A conformal image of the disc, of degree 3

The region is the image of |z| < 1 under f = z + z²/2 + z³/3. Bound the lowest eigenvalue λ of the continuum −∇² with a hard wall.

Bounds are rounded outwards (lower ones down, upper ones up). Gaps and percentages come from the printed bounds.

Here f′ = 1 + z + z². As (1 − z)f′ = 1 − z³ has a positive real part, f is close-to-convex and so one-to-one (Kaplan). Pulled back to the disc, with z = r exp(iθ), the problem is −∇²ψ = λ|f′|²ψ. The area is π(1 + 1/2 + 1/3) ≤ 1.83334π, so with j = 2.4048255…, Faber–Krahn gives λ ≥ j²/1.83334 ≥ 3.154. The trial state 1 − r² gives λ ≤ 1/(1/6 + 1/24 + 1/60) ≤ 4.445. The torsion function solves −∇²w₁ = |f′|² term by term:

source | term of w₁ | ∫source×w₁/π
1 | (1 − r²)/4 | 3/16
r² | (1 − r⁴)/16 | 21/320
r⁴ | (1 − r⁶)/36 | 73/2160
2r × cos θ | (r − r³)/4 × cos θ | 1/16
2r³ × cos θ | (r − r⁵)/12 × cos θ | 23/720
2r² × cos 2θ | (r² − r⁴)/6 × cos 2θ | 1/72

The last column adds up to m₁ ≤ 0.39526. The disc with the same torsional rigidity πm₁ has a lower level (Kohler-Jobin), so λ ≥ j²/√(8m₁) ≥ 3.2522. Iterate −∇²wₙ₊₁ = |f′|²wₙ exactly, with mₙ = ∫|f′|²wₙ/π and m₀ = area/π. Then wₙ has the energy m₂ₙ₋₁/m₂ₙ, an upper bound, and the variance m₂ₙ₋₂/m₂ₙ − (m₂ₙ₋₁/m₂ₙ)². From below, Payne–Rayner's (∫ψ)² ≥ (4π/λ)∫ψ² gives λ²ⁿ⁺¹ ≥ 4/m₂ₙ, and Temple can use λ₂ ≥ 6.3, twice Faber–Krahn's bound (Krahn–Szegő).

n | m₂ₙ₋₁ | m₂ₙ | variance | Payne–Rayner | Temple | upper | Temple's gap/upper | time so far
1 | 0.395255 | 0.115204 | 4.14 | 3.2623 | 1.987 | 3.431 | 42% | 1 ms
2 | 0.0347103 | 0.0105157 | 0.060 | 3.2812 | 3.280 | 3.301 | 0.64% | 5 ms
3 | 0.00318909 | 0.000967353 | 0.00224 | 3.2857 | 3.29597 | 3.29672 | 0.023% | 10 ms

The best mixtures of the first two, three and four iterates put λ in [3.2876, 3.2973], [3.296501, 3.296544] and [3.296538, 3.296539]. Against the last upper bound, Faber–Krahn is 4.3% too low, and Kohler-Jobin 1.3%.